Moment hierarchy for the spin-1 Heisenberg model on the Shastry–Sutherland lattice, J = (1, 0.5)

Spins 1 sit on the infinite Shastry–Sutherland lattice (a square lattice with orthogonal diagonal dimers, equivalent to the tiling 3².4.3.4). Its 2D cell has four sites (A1 to A4), and A2(−1,0) is A2 shifted by (−1,0) cells. Each cell's ten bonds form two symmetry classes:
class 1, J₁ = 1: A1–A2, A1–A2(−1,0), A1–A3, A1–A3(0,1), A2–A4, A2–A4(0,1), A3–A4, A3–A4(−1,0) (making a connected net)
class 2, J₂ = 0.5: A1–A4(−1,1), A2–A3 (making dimers)
H = Σ J Sᵢ·Sⱼ counts each bond once, with ħ = 1. Bound the ground-state energy per site, e.

Bounds and proved ranges are rounded outwards (lower ends down, upper ends up), and a tiny safety margin can shift even round values. Gaps and percentages come from the printed numbers.

Let c₁, c₂ be the means of ⟨S·S⟩ over each class. Then e = 2c₁ + 0.25 c₂. Squares give a first bound. Their four-spin terms cancel by S×S = iS, and an unbonded pair is given its extreme S·S.
Let S be A1's spin, and L₁ the sum over A2, A2(−1,0), A3, A3(0,1) and L₂ the spin of A4(−1,1). For U = −4.76 S − L₁ − 0.26 L₂ + iS×(L₁ + 0.26 L₂) and V = 4.76 + S·(L₁ + 0.26 L₂),
  0 ≤ U†·U + V² = 67.9728 + 25.56 S·L₁ + 7.2228 S·L₂ + 3L₁² + 1.56 L₁·L₂ + 0.2028 L₂².
On average S·L₁ = 4c₁, S·L₂ = c₂, L₁² ≤ 18 + 2c₂, L₁·L₂ ≤ 2 + 2c₁ and L₂² = 2, so 105.36 c₁ + 13.2228 c₂ ≥ −125.4984.
Multiplying by 0.01898 gives e ≥ −2.38196 + R, with the remainder R = 0.00027 c₁ − 0.00097 c₂ (rounded away from zero). Since c₁ ≥ −2 and c₂ ≤ 1, R ≥ −0.00151. So e ≥ −2.3835.

Any state bounds e from above. These repeat a unit along the given cell vectors, perhaps with commuting or disjoint gates on top, so that interval arithmetic can evaluate them on the infinite lattice.
optimized unit | repeated by | e ≤
four unentangled spins | (1,0) (0,1) | −1.75 + 10⁻⁶
four spins with 10 commuting gates exp(−iθSᶻSᶻ), one a bond, in local axes | (1,0) (0,1) | −2.0327
two 10-site clusters | (1,0) (0,5) | −1.9717
two 10-site clusters joined by four 3-site and four 2-site gates | (1,0) (0,5) | −2.0642

The matrix ⟨P†Q⟩ over any list of operators is positive semidefinite in every state. A ground state averaged over symmetries keeps its energy, so entries can be equated under translations and 8 point operations, and many vanish or coincide by spin symmetries and time reversal. Optimizing over the remaining entries, or moments, is a semidefinite program, whose dual certificate is verified in interval arithmetic. The list is centred on A1, with 1 included, and reach is the sum of an operator's sites' distances from the centre, in bonds. For example, with A1, A2, A4(−1,1) as sites 0 to 2, the matrix's real part, summed over components, includes
P \ Q | S₀ | S₁ | S₂ | iS₀×S₁ | iS₀×S₂
S₀ | 2 | c₁ | c₂ | −c₁ | −c₂
S₁ | c₁ | 2 | ⟨S₁·S₂⟩ | c₁ | 0
S₂ | c₂ | ⟨S₁·S₂⟩ | 2 | 0 | c₂
iS₀×S₁ | −c₁ | c₁ | 0 | 4 − c₁ − ⟨(S₀·S₁)²⟩ | 2⟨S₁·S₂⟩ − Re⟨(S₀·S₁)(S₀·S₂)⟩
iS₀×S₂ | −c₂ | 0 | c₂ | 2⟨S₁·S₂⟩ − Re⟨(S₀·S₁)(S₀·S₂)⟩ | 4 − c₂ − ⟨(S₀·S₂)²⟩

rung | operators added (how many) | moments | e ≥ | relative gap to −2.0642 | uncertified c₁, c₂ | seconds
1 | Sᵢ to reach 1 (6) | 6 | −3.5001 | 70% | −2.00, 2.00 | <0.1
2 | Sᵢ to reach 4 (54) | 65 | −3.5001 | 70% | −2.00, 2.00 | <0.1
3 | Sᵢ·Sⱼ on bonds to reach 4 (31) | 135 | −3.5001 | 70% | −2.00, 2.00 | <0.1
4 | Sᵢ×Sⱼ on bonds to reach 5 (54) | 373 | −2.1757 | 5.4% | −1.20, 0.87 | 0.2
5 | rank-2 SᵢSⱼ on bonds to reach 4 (31) | 373 | −2.1757 | 5.4% | −1.20, 0.87 | 0.2
6 | products of spins two steps apart to reach 2 (54) | 897 | −2.1478 | 4.0% | −1.18, 0.85 | 0.7
7 | three-spin products to reach 2 (40) | 1324 | −2.1427 | 3.8% | −1.18, 0.86 | 1
8 | Sᵢ to reach 6 (113); Sᵢ·Sⱼ on bonds to reach 7 (99); Sᵢ×Sⱼ on bonds to reach 8 (114); rank-2 SᵢSⱼ on bonds to reach 7 (99); products of spins two steps apart to reach 4 (213); three-spin products to reach 4 (168) | 6980 | −2.1294 | 3.2% | −1.17, 0.85 | 120
Rank 2 is the symmetric traceless part of the tensor product, and pairs two steps apart get all three products. Three-spin products live on connected triples, as Sᵢ(Sⱼ·Sₖ) and Sᵢ·(Sⱼ×Sₖ). The levels of a bond require −c₂ ≥ −1, but rungs 1, 2 and 3 have −2.00, −2.00 and −2.00. Rung 4 has −0.87. Here and below, a list inherits the bound of any list that it contains, where that is higher than its own solve gave.

Starting from rung 7's −2.1427, each group of operators is either dropped or extended by one shell, and the extensions' gains were used to choose rung 8:
operators | e ≥ if dropped | next reach (how many) | moments | e ≥ if extended
Sᵢ | −2.1913 | 5 (81) | 1685 | −2.1405
Sᵢ·Sⱼ on bonds | −2.1518 | 5 (54) | 1463 | −2.1425
Sᵢ×Sⱼ on bonds | −2.2074 | 6 (66) | 1476 | −2.1422
rank-2 SᵢSⱼ on bonds | −2.1427 | 5 (54) | 1463 | −2.1427
products of spins two steps apart | −2.1527 | 3 (108) | 1647 | −2.1412
three-spin products | −2.1478 | 3 (100) | 2046 | −2.1392
Dropping Sᵢ×Sⱼ on bonds costs most, 0.0647 or 82% of that rung's gap. Of the extensions that were run, that of three-spin products gains most, 0.0035 or 4.5% of that rung's gap.

Rung 8 raises the −2.3835 worked out above to −2.1294, with a separate certificate that isn't printed. So −2.1294 ≤ e ≤ −2.0642, which is 0.3142 to 0.3794 below the unentangled state's −1.75. Diagonalizing 12 sites with periods (1,1) (1,−2) gives an uncertified −2.1910, which the lower bound rules out for the infinite lattice. Minimizing and maximizing a mean under rung 7 and e ≤ −2.0642 bounds it too.
symmetry-averaged mean | rung 8, uncertified | best trial state | proved range
c₁ | −1.171 | −1.141 | −1.182 to −1.089
c₂ | 0.852 | 0.872 | 0.457 to 0.983
S·S on A1–A4(−1,0) (2 steps) | 0.873 | not run | 0.652 to 0.979
S·S on A1–A4 (2 steps) | 0.888 | not run | 0.635 to 0.992
S·S on A1–A2(0,−1) (3 steps) | −0.794 | not run | −1.048 to −0.413
S·S on A1–A1(1,1) (3 steps) | 0.734 | not run | ≥ 0.126
S·S on A1–A4(1,1) (4 steps) | 0.732 | not run | not run

At other values of J₂, rung 7 and a state with commuting gates, its repeating unit and angles chosen afresh for each row, give these bounds, beside the rung's uncertified means:
J₂ | e ≥ | e ≤ | relative gap | c₁ | c₂ | S·S on A1–A4(−1,0)
−0.1 | −2.4083 | −2.3116 | 4.2% | −1.18 | 0.91 | 0.91
0.1 | −2.3182 | −2.2183 | 4.5% | −1.18 | 0.89 | 0.90
0.3 | −2.2295 | −2.1253 | 4.9% | −1.18 | 0.88 | 0.89
0.7 | −2.0589 | −1.9405 | 6.1% | −1.17 | 0.82 | 0.86
0.9 | −1.9813 | −1.8487 | 7.2% | −1.15 | 0.70 | 0.81
1.3 | −1.9240 | −1.6875 | 14% | −0.91 | −0.15 | 0.49